Classical Heisenberg spins on the edge-centred cubic lattice, with J₁, J₂ and J₃′

The infinite edge-centred cubic lattice consists of the integer points (x, y, z) with no odd coordinate (type A) or one (type B), with metric R² = x² + y² + z². Each site has a classical unit vector S in three dimensions, and H = Σ J Sᵢ·Sⱼ, counting each pair once, with couplings labelled by symmetry class.

class | R² | example | pairs per site
1 | 1 | (0,0,0) to (1,0,0), A–B | 3/2
2 | 2 | (1,0,0) to (0,1,0), B–B | 3
3′ | 4 | (0,0,0) to (2,0,0), A–A | 3/4

Bound the ground-state energy per site, E₀, for (J₁, J₂, J₃′) = (−20, −3, 7), (3, 2, 1), (−5, 3, 1) and (10, 3, 1).

Decimal bounds are rounded outwards (lower ones down, upper ones up). Gaps come from the printed bounds.

The Luttinger–Tisza method relaxes |S| = 1 on every site to ⟨|S|²⟩ = 1 on average. The energy is then a quadratic form in Fourier modes, so E₀ ≥ min λ(k), where λ is the lowest eigenvalue of Λ = ½ Σ J e^(ik·r), summed over the separations r from one sublattice to another. Here k·r = ux + vy + wz, and the sublattices are those of (0,0,0), (0,0,1), (0,1,0) and (1,0,0). The nonzero upper entries are
Λ₁₁ = J₃′(cos 2u + cos 2v + cos 2w)
Λ₁₂ = J₁ cos w
Λ₁₃ = J₁ cos v
Λ₁₄ = J₁ cos u
Λ₂₃ = 2J₂ cos v cos w
Λ₂₄ = 2J₂ cos u cos w
Λ₃₄ = 2J₂ cos u cos v

Symmetric points of the zone, with some exact eigenvalues, are:
k₁ = (0°, 0°, 0°): −2J₂ (×2), and two more
k₂ = (90°, 0°, 0°): −2J₂, 0, and two more
k₃ = (90°, 90°, 0°): 0 (×2), and two more
k₄ = (90°, 90°, 90°): −3J₃′, 0 (×3)

For (−20, −3, 7), in terms of each class's mean C = ⟨Sᵢ·Sⱼ⟩, the energy per site is E = −30C₁ − 9C₂ + (21/4)C₃′ ≥ −177/4. A squared sum of the spins a, b, c, … of a cluster is never negative, and averaging it over the cluster's symmetry images constrains these means. Brackets give the classes of its pairs. Elaborate squares can do better than simple ones, but are listed only where they match the best bound from λ.
On the straight row a (0,0,0), b (1,0,0), c (2,0,0) [ab, bc in class 1; ac in 3′], ⟨|a − 2b + c|²⟩ = 6 − 8C₁ + 2C₃′, so L₁ = 3 − 4C₁ + C₃′ ≥ 0. So E + 135/4 = (21/4)L₁ + 9(1 − C₁) + 9(1 − C₂) ≥ 0.
In floating point, λ = −33.8699, −28.5215, −23.8039, −21 at the symmetric points. The least found is −33.8699, at k₁. That is weaker than the bound so far. The eigenvector at (0°, 0°, 0°) would need |S|² in about the ratio 1 : 0.84 : 0.84 : 0.84 on the sublattices.
Lyons and Kaplan fix ⟨|S|²⟩ on each type of site, so a shift of Λ’s diagonal that sums to zero costs unit spins nothing. Adding 21/4 on A and −7/4 on B lifts the least λ to −135/4, at k₁.
Collinear spins at azimuth k·r + φ on the site at r (one φ for each sublattice), with k = (0°, 0°, 0°), φ = (0°, 0°, 0°, 0°), all at polar angle 90° (as whenever none is given), have C = (1, 1, 1) and E = −135/4. So E₀ = −135/4. Relative to the size of the upper bound, the gaps were 31% (bonds) and 0 (squares).

For (3, 2, 1), E = (9/2)C₁ + 6C₂ + (3/4)C₃′ ≥ −45/4.
On the tetrahedron a (0,0,0), b (1,0,0), c (0,1,0), d (0,0,1) [ab, ac, ad in 1; bc, bd, cd in 2], ⟨|a + b + c + d|²⟩ = 4 + 6C₁ + 6C₂, so L₂ = 2 + 3C₁ + 3C₂ ≥ 0.
On (1,0,0), (0,1,0), (0,0,1) [all pairs in class 2], ⟨|a + b + c|²⟩ = 3 + 6C₂, so L₃ = 1 + 2C₂ ≥ 0. So E + 9/2 = (3/2)L₂ + (3/4)L₃ + (3/4)(1 + C₃′) ≥ 0.
Here λ = −4, −4, −3.5414, −3 at the symmetric points. The least found is −4, at k₁ and k₂. A grid of N steps along each reciprocal period misses at most B(2π/N)²/8, where B sums bounds on Λ's second derivatives in those phases. With B = 33/4, the grids N = 8, 64, 1024 (refined only where needed, in interval arithmetic) each have the least λ = −4, and so prove E₀ ≥ −4.64, −4.0100, −4.0001, in 10 s. The eigenvector at (45°, 0°, 0°) would need |S|² = (0, 2, 2, 0) on the sublattices.
Adding −57/100 on A and 19/100 on B lifts the least λ to −3.8164, at k₃. With B = 33/4, the grid N = 8192 has the least λ = −3.8164, and so proves E₀ ≥ −3.8165, in 2 s. The eigenvector at (90°, 90°, 0°) would need |S|² = (2.56, 1.44, 0, 0) on the sublattices.
Coplanar spins with k = (0°, 180°, 0°), φ = (0°, 0°, 29°, 151°) have C = (−0.249746, −0.406440, 1) and E ≤ −2.8124. Coplanar spins with k = (90°, 90°, 0°), φ = (0°, 180°, 180°, 0°) and polar angles (90°, 90°, 180°, 0°) have C = (−1/3, −1/3, −1/3) and E = −15/4. Noncoplanar spins, optimized in the 8-site cell with periods (2,0,0), (0,2,2), (0,2,−2) (directions not listed), have C = (−0.2500276, −0.4062292, −1/3) and E ≤ −3.8124. So −3.8165 ≤ E₀ ≤ −3.8124. The gaps were 195% (bonds), 18% (squares), 4.9% (Luttinger–Tisza) and 0.11% (Lyons–Kaplan).

For (−5, 3, 1), E = −(15/2)C₁ + 9C₂ + (3/4)C₃′ ≥ −69/4.
On the sites of L₂, ⟨|b + c + d − a|²⟩ = 4 − 6C₁ + 6C₂, so L₄ = 2 − 3C₁ + 3C₂ ≥ 0. So E + 13/2 = (3/4)L₃ + (5/2)L₄ + (3/4)(1 + C₃′) ≥ 0.
Here λ = −6, −6, −5.5249, −3 at the symmetric points. The least found is −6, at k₁ and k₂. With B = 51/4, the grids N = 8, 64, 1024 each have the least λ = −6, and so prove E₀ ≥ −6.99, −6.016, −6.0001, in 10 s. The eigenvector at (45°, 0°, 0°) would need |S|² = (0, 2, 2, 0) on the sublattices.
Adding −63/100 on A and 21/100 on B lifts the least λ to −5.7939, at k₃. With B = 51/4, the grid N = 8192 has the least λ = −5.7939, and so proves E₀ ≥ −5.7940, in 2 s.
Coplanar spins with k = (0°, 0°, 0°), φ = (0°, 180°, −23.6°, 23.6°) have C = (0.2776, −0.3844, 1) and E ≤ −4.7916. Coplanar spins with k = (90°, 90°, 0°), φ = (0°, 0°, 180°, 0°) and polar angles (90°, 90°, 0°, 180°) have C = (1/3, −1/3, −1/3) and E = −23/4. Noncoplanar spins, optimized in the 8-site cell with periods (2,0,0), (0,2,2), (0,2,−2) (directions not listed), have C = (0.27777, −0.38426, −1/3) and E ≤ −5.7916. So −5.7940 ≤ E₀ ≤ −5.7916. The gaps were 198% (bonds), 12% (squares), 3.6% (Luttinger–Tisza) and 0.041% (Lyons–Kaplan).

For (10, 3, 1), E = 15C₁ + 9C₂ + (3/4)C₃′ ≥ −99/4.
On the sites of L₂, L₅ = ⟨|2a + b + c + d|²⟩ = 7 + 12C₁ + 6C₂ ≥ 0.
On the sites of L₁, L₆ = ⟨|a + b + c|²⟩ = 3 + 4C₁ + 2C₃′ ≥ 0. So E + 75/8 = (3/2)L₂ + (3/4)L₅ + (3/8)L₆ ≥ 0.
Here λ = −10.3955, −10.8614, −10.5125, −3 at the symmetric points. The least found is −10.8614, at k₂. That is weaker than the bound so far. The eigenvector at (90°, 0°, 0°) would need |S|² = (2.348, 0.826, 0.826, 0) on the sublattices.
Adding 35/4 on A and −35/12 on B lifts the least λ to −107/12, at k₁, k₂ and k₃. With B = 33/2, the grid N = 1024 has the least λ = −107/12, and so proves E₀ ≥ −8.9168, in 10 s.
Coplanar spins with k = (0°, 0°, 0°), φ = (0°, 180°, 109.5°, −109.5°) have C = (−0.55587, −0.03651, 1) and E ≤ −7.9166. Coplanar spins with k = (90°, 0°, 0°), φ = (0°, 180°, 180°, 0°) and polar angles (90°, 107.3°, 134.6°, 0°) have C = (−0.555596, −0.036970, 1/3) and E ≤ −8.4166. Noncoplanar spins, optimized in the 16-site cell with periods (2,2,2), (2,−2,2), (−2,2,2) (directions not listed), have C = (−0.55555, −0.03705, −0.33333) and E ≤ −8.9166. So −8.9168 ≤ E₀ ≤ −8.9166. The gaps were 178% (bonds), 5.1% (squares) and 0.0022% (Lyons–Kaplan, all from the grid and rounding).